The best shape of cluster for the extended Hubbard model on the triangular lattice at n = 1

Spin-½ electrons move on an infinite two-dimensional lattice. The bond vectors, in the lattice basis, are (1,0), (0,1), (1,1). Each site has six bonds.

  H = Σ_bonds [−t T_ij + V q_i q_j] + Σ_sites (U/2) q_i²,

with T_ij = Σ_σ (c†_iσ c_jσ + h.c.) and q_i = n_i − 1. Here t = 1, V = 1.5 and U = 4. There is n = 1 electron per site, and e is the ground-state energy per site.

Which of these clusters of five sites gives the highest lower bound on e? Sites are named by position, so 10 is the site at (1,0).
  (a) 01 02 10 11 22
  (b) 00 01 10 12 21
  (c) 00 01 02 10 12
  (d) 00 01 02 11 22
  (e) 00 01 02 10 11
  (f) 00 01 10 11 22
  (g) 00 01 11 21 22
  (h) 00 01 02 11 12

Bounds are rounded outwards (lower ones down, upper ones up). Gaps come from the printed numbers.

Averaging a ground state over the lattice's symmetries keeps its energy and gives equivalent terms equal means. So if a cluster operator h has the same total coefficient, for each type of term, as one cell of H − μ Σ q_i, then e = ⟨h⟩, which is at least the lowest level λ of h over all sectors of particle number and Sᶻ. Each bound has its own best μ, and a cluster's means refer to a mixture of the lowest states of h with the right density. A cell has three bonds, so with the sites numbered as listed, equal weights are:
cluster | bonds | shape | weight of a bond | of a site
(a) | 12 14 34 45 | tree | 3/4 | 1/5
(b) | 12 13 24 35 | path | 3/4 | 1/5
(c) | 12 14 23 25 35 | triangle, two dangling sites | 3/5 | 1/5
(d) | 12 14 23 24 45 | triangle, two dangling sites | 3/5 | 1/5
(e) | 12 14 15 23 25 45 | two triangles, one dangling site | 1/2 | 1/5
(f) | 12 13 14 24 34 45 | two triangles, one dangling site | 1/2 | 1/5
(g) | 12 13 23 34 35 45 | two triangles | 1/2 | 1/5
(h) | 12 14 23 24 25 35 45 | three triangles | 3/7 | 1/5

Upper bounds come from trial states. Uncorrelated sites, filled at random so as to minimize just the on-site terms, have energy 0. A Hartree–Fock state with no appreciable local spins and about equal densities on all sites gives e ≤ −1.2205. Separate strips holding 5/6 of the bonds, in matrix-product states of bond dimension 50, give e ≤ −1.0234. A gap is the distance from a lower bound to −1.2205, relative to the energy 1.2205 gained over the uncorrelated sites.

Each bound is at its best μ. N lists the particle numbers in one optimal mixture, with uncertified probabilities.
cluster | equal weights | optimized weights | gap | N | seconds
(a) | −4.3238 | −3.8196 | 213% | 2 (0.020), 4 (0.351), 5 (0.255), 6 (0.351), 8 (0.020), others (0.003) | 0.3
(b) | −4.5868 | −4.3854 | 259% | 4 (0.38), 5 (0.24), 6 (0.38) | 0.2
(c) | −3.5239 | −2.9275 | 140% | 4 (0.256), 5 (0.488), 6 (0.256) | 0.5
(d) | −3.4781 | −2.9109 | 139% | 4 (0.166), 5 (0.668), 6 (0.166) | 0.4
(e) | −2.9086 | −2.4457 | 100% | 4 (0.12), 5 (0.76), 6 (0.12) | 0.3
(f) | −2.8497 | −2.3936 | 96% | 3 (0.011), 4 (0.345), 5 (0.277), 6 (0.367) | 0.4
(g) | −2.8469 | −2.6893 | 120% | 4 (0.446), 5 (0.108), 6 (0.446) | 0.2
(h) | −2.6112 | −2.2974 | 88% | 3 (0.025), 5 (0.921), 6 (0.052), others (0.002) | 0.3

Cluster (h) is best either way. Here a cluster with more bonds always gives the better optimized bound. Reweighting helps (c) most, by 0.5964.

The weights of (b), at μ = 0, round to
  h = −2.02(T_12 + T_13)/2 − 0.98(T_24 + T_35)/2 + 0.62 q_1² + 0.59(q_2² + q_3²)/2 + 0.79(q_4² + q_5²)/2 + 3.08(q_1 q_2 + q_1 q_3)/2 + 1.42(q_2 q_4 + q_3 q_5)/2.
With 0, 1, 2, … electrons the lowest levels are about 6.50, 1.82, −1.65, −3.05, −4.385, −4.387, −4.385, −3.05, −1.65, 1.82, 6.50. The proved minimum gives e ≥ −4.3869. A separate certificate, not shown, has less rounded coefficients, and its own minimum over all particle numbers gives −4.3854.

The weights of (f), at μ = 1.18, round to
  h = −0.97(T_12 + T_13)/2 − 0.55 T_14 − 1.25(T_24 + T_34)/2 − 0.23 T_45 + 0.46 q_1² + 0.57(q_2² + q_3²)/2 + 0.93 q_4² + 0.04 q_5² + 1.06(q_1 q_2 + q_1 q_3)/2 + 1.62 q_1 q_4 + 1.58(q_2 q_4 + q_3 q_4)/2 + 0.24 q_4 q_5 − 0.54 q_1 − 0.18(q_2 + q_3)/2 − 0.54 q_4 + 0.08 q_5.
The levels are about 7.68, 2.24, −1.65, −2.397, −2.399, −2.393, −2.392, −2.14, −1.47, 1.11, 5.32. The proved minimum gives e ≥ −2.3990. A separate certificate with less rounded coefficients gives −2.3936.

For (h), at μ = 1.1, h is the sum over rows of the coefficient times the average of the operators.
operators | equal share | mean at equal shares (uncertified) | optimized coefficient, rounded
T_ij, total −3:
  T_12, T_23 | 2/7 | 1.05 | −0.61
  T_14, T_35 | 2/7 | 1.13 | −0.62
  T_24, T_25 | 2/7 | 0.62 | −1.23
  T_45 | 1/7 | 0.87 | −0.54
q_i², total 2:
  q_1², q_3² | 2/5 | 0.44 | 0.16
  q_2² | 1/5 | 0.55 | 1.12
  q_4², q_5² | 2/5 | 0.50 | 0.72
q_i q_j, total 4.5:
  q_1 q_2, q_2 q_3 | 2/7 | −0.22 | 1.48
  q_1 q_4, q_3 q_5 | 2/7 | −0.24 | 0.5
  q_2 q_4, q_2 q_5 | 2/7 | −0.06 | 2.09
  q_4 q_5 | 1/7 | −0.23 | 0.43
q_i, total −1.1:
  q_1, q_3 | 2/5 | 0.17 | 0.02
  q_2 | 1/5 | −0.31 | −0.57
  q_4, q_5 | 2/5 | −0.01 | −0.55
The levels are about 7.60, 2.00, −1.74, −2.302, −2.300, −2.297, −2.295, −2.00, −1.41, 1.00, 5.40. The proved minimum gives e ≥ −2.3025. A separate certificate with less rounded coefficients gives −2.2974. Equal weights let ⟨T_14⟩ exceed ⟨T_24⟩ by 0.51, and the optimum brings both to about 0.88.

The gap 1.0769 of (h) splits among the terms of H by the difference of their uncertified means:
term | coefficient per site | mean in the bound | in the best trial state | part of the gap
T_ij | −3 | 0.8764 | 0.6588 | 0.653
q_i² | 2 | 0.4456 | 0.5000 | 0.109
q_i q_j | 4.5 | −0.1243 | −0.0543 | 0.315

Two shapes can share H, each adding its own λ. Pairing (h) with (a), (b), (c), (d), (e), (f) or (g) gains nothing at this precision.

Result: −2.2974 ≤ e ≤ −1.2205, a gap of 88%. The lower bound comes from the separate certificate for cluster (h).

With U and V tripled, the optimized bounds become (a) −7.8824, (b) −8.1342, (c) −2.8946, (d) −2.8496, (e) −2.1672, (f) −2.0758, (g) −2.3401 and (h) −1.8476, so the lead is unchanged.